A relativistic kinetic energy with a quadratic-plus-quartic potential on the line

(a) A particle on the line has H = √(p² + M²) + V with M = 0 and V = x⁴/2 + x² (ħ = c = 1). Enclose its lowest energy E₀ among odd states.
(b) As in (a), with M = 1/2.
(c) As in (a), with M = 2.

Bounds are rounded outwards (lower ones down, upper ones up), and Kato's constant is rounded down. Gaps and percentages come from the rounded numbers as printed.

(a) Writing ψ = xf(|x|) makes f a radial function in 3 dimensions, on which |p| acts as it does there. As e^(−t|p|) preserves positivity, Barta's |p| ≥ (|p|φ)/φ holds for φ > 0. On the Poisson kernel b(b² + x²)^(−2), and on its integral over b, |p| acts as −∂/∂b. Take x > 0, since all terms are even.

Kato's inequality has the constant 2/π > 5/8 here, so |p| ≥ (5/8)/x. With U = V + (5/8)/x,
  x(U − 7/5) = x⁵/2 + x³ − 7x/5 + 5/8 = (x − 1/2)²(x³/2 + x²/2 + 11x/8 + 1/4) + (x − 3/4)² + x/160 ≥ 0
so E₀ ≥ 7/5 = 1.4.

φ = (4/9 + x²)^(−1) gives |p| ≥ (4/3)/(4/9 + x²). With U = V + (4/3)/(4/9 + x²),
  (9x² + 4)(U − 65/32) = 9x⁶/2 + 11x⁴ − 457x²/32 + 31/8 = (x² − 1/2)²(9x²/2 + 31/2) + 3x²/32 ≥ 0
so E₀ ≥ 65/32 > 2.031.

φ = (1 + x²)^(−2) gives |p| ≥ (3 − x²)/(1 + x²). With U = V + (3 − x²)/(1 + x²),
  (x² + 1)(U − 91/40) = x⁶/2 + 3x⁴/2 − 91x²/40 + 29/40 = (1/2)x²(x² − 1/2)² + 2(x² − 3/5)² + 1/200 ≥ 0
so E₀ ≥ 91/40 = 2.275.

Upper bound. The state f = e^(−a²x²/2) has ⟨H⟩ = 2a/√π + 15/(8a⁴) + 3/(2a²). That is least near a = 1.70, and a = 5/3 gives E₀ ≤ 10/(3√π) + 243/1000 + 27/50 < 2.664.

So 2.275 ≤ E₀ ≤ 2.664, a gap of 15% of the height above M + min V (2.66). Numerically (uncertified) E₀ ≈ 2.6610. On the same scale the lower bounds 1.400, 2.031 and 2.275 miss it by 47%, 24% and 15%, and the upper by 0.11%.

(b) By Cauchy–Schwarz, √(p² + M²) ≥ k|p| + M√(1 − k²) for 0 ≤ k ≤ 1.

Kato's inequality has the constant 2/π > 5/8 here, so |p| ≥ (5/8)/x. With k = 12/13 and U = V + (12/13)((5/8)/x),
  x(U − 4/3) = x⁵/2 + x³ − 4x/3 + 15/26 = x(x − 2/3)²(x²/2 + 2x/3 + 5/3) + (52/27)(x − 7/13)² + 1/54 ≥ 0
so E₀ ≥ 4/3 + 5/26 = 119/78 > 1.52.

φ = (4/9 + x²)^(−1) gives |p| ≥ (4/3)/(4/9 + x²). With k = 24/25 and U = V + (24/25)((4/3)/(4/9 + x²)),
  (9x² + 4)(U − 79/40) = 9x⁶/2 + 11x⁴ − 551x²/40 + 181/50 = (x² − 1/2)²(9x²/2 + 27/2) + 2(x² − 7/20)² ≥ 0
so E₀ ≥ 79/40 + 7/50 = 423/200 > 2.11.

φ = (1 + x²)^(−2) gives |p| ≥ (3 − x²)/(1 + x²). With k = 24/25 and U = V + (24/25)((3 − x²)/(1 + x²)),
  (x² + 1)(U − 443/200) = x⁶/2 + 3x⁴/2 − 87x²/40 + 133/200 = (x² − 1/2)²(x²/2 + 1/2) + (3/2)(x² − 3/5)² ≥ 0
so E₀ ≥ 443/200 + 7/50 = 471/200 > 2.35.

Upper bound. The state f = e^(−a²x²/2) has ⟨H⟩ ≤ √(3a²/2 + 1/4) + 15/(8a⁴) + 3/(2a²), by concavity of the root. That is least near a = 1.68, and a = 5/3 gives E₀ ≤ √159/6 + 243/1000 + 27/50 < 2.89.

So 2.35 ≤ E₀ ≤ 2.89, a gap of 24% of the height above M + min V (2.24). Numerically (uncertified) E₀ ≈ 2.738. On the same scale the lower bounds 1.52, 2.11 and 2.35 miss it by 54%, 28% and 17%, and the upper by 6.8%.

(c) Kato's inequality has the constant 2/π > 5/8 here, so |p| ≥ (5/8)/x. With k = 3/5 and U = V + (3/5)((5/8)/x),
  x(U − 1) = x⁵/2 + x³ − x + 3/8 = (x − 1/2)²(x³/2 + x²/2 + 11x/8 + 71/64) + (9/64)(x − 5/6)² ≥ 0
so E₀ ≥ 1 + 8/5 = 13/5 = 2.6.

φ = (1/4 + x²)^(−1) gives |p| ≥ 1/(1/4 + x²). With k = 3/5 and U = V + (3/5)(1/(1/4 + x²)),
  (4x² + 1)(U − 7/5) = 2x⁶ + 9x⁴/2 − 23x²/5 + 1 = (x² − 2/5)²(2x² + 121/20) + (1/20)(x² − 4/5)² ≥ 0
so E₀ ≥ 7/5 + 8/5 = 3.

φ = (1 + x²)^(−2) gives |p| ≥ (3 − x²)/(1 + x²). With k = 3/5 and U = V + (3/5)((3 − x²)/(1 + x²)),
  (x² + 1)(U − 47/30) = x⁶/2 + 3x⁴/2 − 7x²/6 + 7/30 = (x² − 1/3)²(x²/2 + 11/6) + 4/135 ≥ 0
so E₀ ≥ 47/30 + 8/5 = 19/6 > 3.166.

Upper bound. The state f = e^(−a²x²/2) has ⟨H⟩ ≤ √(3a²/2 + 4) + 15/(8a⁴) + 3/(2a²), by concavity of the root. That is least near a = 1.80, and a = 7/4 gives E₀ ≤ 5√22/8 + 480/2401 + 24/49 < 3.622.

So 3.166 ≤ E₀ ≤ 3.622, a gap of 29% of the height above M + min V (1.55). Numerically (uncertified) E₀ ≈ 3.5523. On the same scale the lower bounds 2.600, 3.000 and 3.166 miss it by 61%, 36% and 25%, and the upper by 4.5%.